Where Temple's bound loses for ¹Σ⁺, ³Σ⁺ and ³Π in Li₂⁴⁺ beside two charges −1 (line, R = 0.8 bohr)

Two electrons move in the continuum around fixed point charges: Li(1), X(1), Li(2) and X(2) lie on a line in that order, with spacing R, where R = 0.8. In atomic units Ĥ = h₁ + h₂ + 1/r₁₂, with h = −∇²/2 − 3/r_Li(1) + 1/r_X(1) − 3/r_Li(2) + 1/r_X(2). Energies omit the Coulomb energy among the centres, −3·3/0.8 + 1/1.6 + 9/1.6 − 3/2.4 = −6.25. The point group is C∞v, of whose rotations about the z axis only multiples of 45° are used to sort the states. In each of the sectors ¹Σ⁺ (totally symmetric), ³Σ⁺ and ³Π (transforming like x), the levels are E₀ ≤ E₁ ≤ …, with each multiplet counted once. How is a trial function's residual spread over kinetic energy, and what does weighting it gain?

Bounds are rounded outwards (lower ones and ρ down, upper ones up), and gaps and percentages come from the printed numbers. Gaps, w and w·m are rounded up, and shares of ‖r‖² down.

Certified lower bounds on the levels of h include −4.779 (1σ), −3.929 (2σ), −1.635 (1π), −1.458 (3σ), −1.258 (4σ) and −0.967 (2π). Their sums bound the levels of Ĥ, as the repulsion is positive. Bazley's projection, 1/r₁₂ ≥ (Q r₁₂ Q)⁻¹ with Q spanned by the pairs of 38 orbitals, restores part of it:

sector | some low configurations without repulsion | Bazley's E₀ ≥ | Bazley's E₁ ≥
¹Σ⁺ | (1σ)² −9.558, 1σ 2σ −8.708, (2σ)² −7.858 | −8.324 | −7.731
³Σ⁺ | 1σ 2σ −8.708, 1σ 3σ −6.237, 1σ 4σ −6.037 | −8.105 | −5.726
³Π | 1σ 1π −6.414, 1σ 2π −5.746, 2σ 1π −5.564 | −5.815 | −5.331

For a normalized ψ of K symmetrized correlated Gaussians, λ = ⟨Ĥ⟩ is an upper bound and r = (Ĥ − λ)ψ is the residual. If λ < ρ ≤ E₁, then (Ĥ − E₀)(Ĥ − ρ) ≥ 0, which gives Temple's E₀ ≥ λ − ‖r‖²/(ρ − λ). Even with half its kinetic energy, h is certified to stay above −10.9. So with T the electrons' kinetic energy and any s > 0, Ĥ + c ≥ (T + s)/2 for c = 21.8 + s/2. Dividing the product by Ĥ + c discounts the residual's short wavelengths, and gives the weighted bound E₀ ≥ λ − μ(ρ + c)/(ρ − λ) for a certified μ ≥ 2⟨r|(T + s)⁻¹|r⟩. Both norms are rounded up far enough to cover the rounding of λ.

Both norms come from m(t) = ⟨r|exp(−tT)|r⟩, in which kinetic energies above about 1/t are damped: ‖r‖² = m(0), and μ must be at least 2∫exp(−st)m(t)dt over t > 0. That integrand is convex, so trapezoids overestimate it, and any μ ≥ Σ w·m will do. The weight w is exp(−st) times the lengths of the intervals beside t, with 2/s for the unbounded one. Each sector's first table has m for several bases, and that sum for the largest, all rounded up. Its second compares some smaller bases' gaps with their error, estimated by the height δ of their λ above the best one.

¹Σ⁺ has ρ = −7.731, s = 5 and c = 24.3:

t | m, K = 16 | m, K = 64 | m, K = 256 | w | w·m
0 | 18.7 | 3.98 | 0.609 | 1.00×10⁻⁶ | 6.09×10⁻⁷
1×10⁻⁶ | not computed | not computed | 0.0712 | 5.00×10⁻⁶ | 3.56×10⁻⁷
5×10⁻⁶ | not computed | not computed | 0.0266 | 1.90×10⁻⁵ | 5.06×10⁻⁷
2×10⁻⁵ | not computed | 0.942 | 0.0104 | 9.50×10⁻⁵ | 9.88×10⁻⁷
0.0001 | 9.64 | 0.332 | 0.00263 | 0.000480 | 1.27×10⁻⁶
0.0005 | 4.17 | 0.104 | 0.000670 | 0.00190 | 1.28×10⁻⁶
0.002 | 1.40 | 0.0346 | 0.000215 | 0.00941 | 2.03×10⁻⁶
0.01 | 0.385 | 0.00781 | 5.09×10⁻⁵ | 0.0457 | 2.33×10⁻⁶
0.05 | 0.0730 | 0.00116 | 6.90×10⁻⁶ | 0.148 | 1.03×10⁻⁶
0.2 | 0.00891 | 0.000141 | 9.14×10⁻⁷ | 0.203 | 1.86×10⁻⁷

The sum is at most 1.06×10⁻⁵. With μ = 1.06×10⁻⁵ and λ = −8.272799 the gap is 1.06×10⁻⁵·16.569/0.541799 ≤ 0.000325, against Temple's 0.609/0.541799 ≤ 1.13. So E₀ ∈ [−8.273124, −8.272799].

K | λ | δ | ‖r‖² | μ | Temple gap/δ | weighted gap/δ
4 | −7.939 | 0.334 | 41.8 | 0.558 | 602 | 133
8 | −8.165 | 0.108 | 30.3 | 0.219 | 646 | 77
16 | −8.243 | 0.0298 | 18.7 | 0.0579 | 1226 | 63

³Σ⁺ has ρ = −5.726, s = 5 and c = 24.3:

t | m, K = 16 | m, K = 64 | m, K = 256 | w | w·m
0 | 14.0 | 2.87 | 0.502 | 1.00×10⁻⁶ | 5.02×10⁻⁷
1×10⁻⁶ | not computed | not computed | 0.0300 | 5.00×10⁻⁶ | 1.50×10⁻⁷
5×10⁻⁶ | not computed | not computed | 0.0117 | 1.90×10⁻⁵ | 2.23×10⁻⁷
2×10⁻⁵ | not computed | 0.356 | 0.00488 | 9.50×10⁻⁵ | 4.64×10⁻⁷
0.0001 | 4.82 | 0.129 | 0.00163 | 0.000480 | 7.83×10⁻⁷
0.0005 | 1.45 | 0.0377 | 0.000649 | 0.00190 | 1.24×10⁻⁶
0.002 | 0.540 | 0.0124 | 0.000257 | 0.00941 | 2.42×10⁻⁶
0.01 | 0.195 | 0.00302 | 5.22×10⁻⁵ | 0.0457 | 2.39×10⁻⁶
0.05 | 0.0444 | 0.000450 | 5.68×10⁻⁶ | 0.148 | 8.41×10⁻⁷
0.2 | 0.00502 | 5.20×10⁻⁵ | 5.51×10⁻⁷ | 0.203 | 1.12×10⁻⁷

The sum is at most 9.13×10⁻⁶. With μ = 9.13×10⁻⁶ and λ = −8.0869051 the gap is 9.13×10⁻⁶·18.574/2.3609051 ≤ 0.0000719, against Temple's 0.502/2.3609051 ≤ 0.213. So E₀ ∈ [−8.0869770, −8.0869051].

K | λ | δ | ‖r‖² | μ | Temple gap/δ | weighted gap/δ
4 | −7.859 | 0.228 | 39.9 | 0.425 | 82 | 16
8 | −8.032 | 0.0549 | 23.0 | 0.107 | 182 | 16
16 | −8.074 | 0.0129 | 14.0 | 0.0281 | 462 | 17
32 | −8.0848 | 0.00211 | 6.09 | 0.00476 | 1224 | 18
64 | −8.08669 | 0.000215 | 2.87 | 0.000558 | 5655 | 20

³Π has ρ = −5.331, s = 5 and c = 24.3 (its Gaussians also reach ³Φ, which Bazley's bound puts above −5.147):

t | m, K = 16 | m, K = 64 | m, K = 256 | w | w·m
0 | 6.60 | 1.89 | 0.346 | 5.00×10⁻⁶ | 1.73×10⁻⁶
5×10⁻⁶ | not computed | not computed | 0.0226 | 2.00×10⁻⁵ | 4.52×10⁻⁷
2×10⁻⁵ | not computed | 0.345 | 0.00957 | 9.50×10⁻⁵ | 9.10×10⁻⁷
0.0001 | 2.30 | 0.119 | 0.00361 | 0.000480 | 1.74×10⁻⁶
0.0005 | 0.825 | 0.0359 | 0.00152 | 0.00190 | 2.89×10⁻⁶
0.002 | 0.338 | 0.0127 | 0.000683 | 0.00941 | 6.43×10⁻⁶
0.01 | 0.0983 | 0.00372 | 0.000226 | 0.0457 | 1.04×10⁻⁵
0.05 | 0.0204 | 0.000668 | 4.11×10⁻⁵ | 0.148 | 6.09×10⁻⁶
0.2 | 0.00344 | 9.73×10⁻⁵ | 5.14×10⁻⁶ | 0.203 | 1.05×10⁻⁶

The sum is at most 3.17×10⁻⁵. With μ = 3.17×10⁻⁵ and λ = −5.80023 the gap is 3.17×10⁻⁵·18.969/0.46923 ≤ 0.00129, against Temple's 0.346/0.46923 ≤ 0.738. So E₀ ∈ [−5.80152, −5.80023].

K | λ | δ | ‖r‖² | μ | Temple gap/δ | weighted gap/δ
2 | −5.572 | 0.228 | 22.7 | 0.335 | 413 | 116
4 | −5.704 | 0.0962 | 16.2 | 0.109 | 451 | 58
8 | −5.757 | 0.0432 | 10.7 | 0.0568 | 581 | 59

At most 2.72 m(t) of ‖r‖² can lie at kinetic energies T < 1/t, so the rest lies higher. That share is shown for the largest basis, using a lower bound on its ‖r‖². The table also gives the factors by which the error and the two norms fall as K grows, and the enclosure's width relative to the ionization energy (the ion's ground energy, from a separate trial function, less this level's upper bound: −4.775 + 8.272 = 3.497 for ¹Σ⁺, −4.775 + 8.086 = 3.311 for ³Σ⁺, −4.775 + 5.800 = 1.025 for ³Π).

sector | share of ‖r‖² | K | δ falls by | μ by | ‖r‖² by | width | seconds for the largest basis
¹Σ⁺ | 1 − 2.72·0.0266/0.608 ≥ 88% at T > 200000 | 4 → 16 | 11 | 9.6 | 2.2 | 0.0093% | 46
³Σ⁺ | 1 − 2.72·0.0300/0.501 ≥ 83% at T > 1000000 | 16 → 64 | 60 | 50 | 4.9 | 0.0022% | 49
³Π | 1 − 2.72·0.0226/0.345 ≥ 82% at T > 200000 | 2 → 8 | 5.3 | 5.9 | 2.1 | 0.13% | 79